The best order of 4 unequal inverse-square repellers in a linear harmonic trap

4 classical particles move on the x axis: 2 of kind A (charge q = 1, trap energy 0.5x² − 0.5x) and 2 of kind B (charge q = 3, trap energy 1.5x² + 0.3x). A pair at distance r adds qq′/r². Find the order in the ground state, and enclose its energy E₀.

Bounds, including the cost of other orders, are rounded outwards (lower ones down, upper ones up), and the closest rival's energy down and its slack up. Percentages come from the printed bounds.

In a fixed order each pair energy is convex in x′ − x, so it lies above its tangent at trial positions, a constant force 2qq′/r³. The particles then decouple. With G the net force on one from the others and the linear term, minimizing kx²/2 − Gx, where k = q, gives E ≥ E_trial − Σ (kx − G)²/(2k) for that whole order. Take BBAA at −1.5, 0.2, 1.6, 2.6. For each later particle, a row gives the distance, the pair energy and the force on that particle.
B₁ | 1.7, 3.114, 3.664 | 3.1, 0.312, 0.201 | 4.1, 0.178, 0.087
B₂ | 1.4, 1.531, 2.187 | 2.4, 0.521, 0.434
A₃ | 1, 1, 2
particle | G | kx | slack
B₁ | −4.252 | −4.5 | 0.010
B₂ | 0.743 | 0.6 | 0.0034
A₃ | 0.888 | 1.6 | 0.25
A₄ | 3.021 | 2.6 | 0.089
The rows' pair energies sum to 3.604 + 2.052 + 1, and the trap adds 5.605. The minimum for BBAA is therefore in [11.90, 12.27].

trial for BBAA | lower | upper | gap/E₀
equal spacing 1.4 from −1.4, matched to the equilibrium | 7.8 | 12.9 | 42%
equilibrium rounded to 0.1 | 11.90 | 12.27 | 3.0%
equilibrium rounded to 0.01 | 12.23470 | 12.23555 | 0.0069%
equilibrium rounded to 0.001 | 12.235421 | 12.235472 | 0.00042%

The closest rival, BABA, taken at −1.5, −0.3, 0.9, 2.4, has the unbalanced forces −0.6755, 0.6984, −0.0035, 0.0805, so it can't go below its energy less its slack, 13.681 − 0.324 = 13.357. Certifying all 6 orders at their equilibria, in interval arithmetic, took under 0.01 s.
rank | order | spacings | E, at least
1 | BBAA | 1.68, 1.35, 1.07 | 12.235468
2 | BABA | 1.27, 1.19, 1.51 | 13.65
3 | ABBA | 1.36, 1.62, 1.53 | 13.99
4 | BAAB | 1.23, 0.85, 1.15 | 15.90
5 | ABAB | 1.35, 1.21, 1.19 | 16.04
6 | AABB | 0.98, 1.18, 1.61 | 16.90
The first equilibrium's energy is at most 12.235469. So 12.235468 ≤ E₀ ≤ 12.235469, and the ground state is BBAA. Any other order costs at least 1.4 more, about 11% of E₀.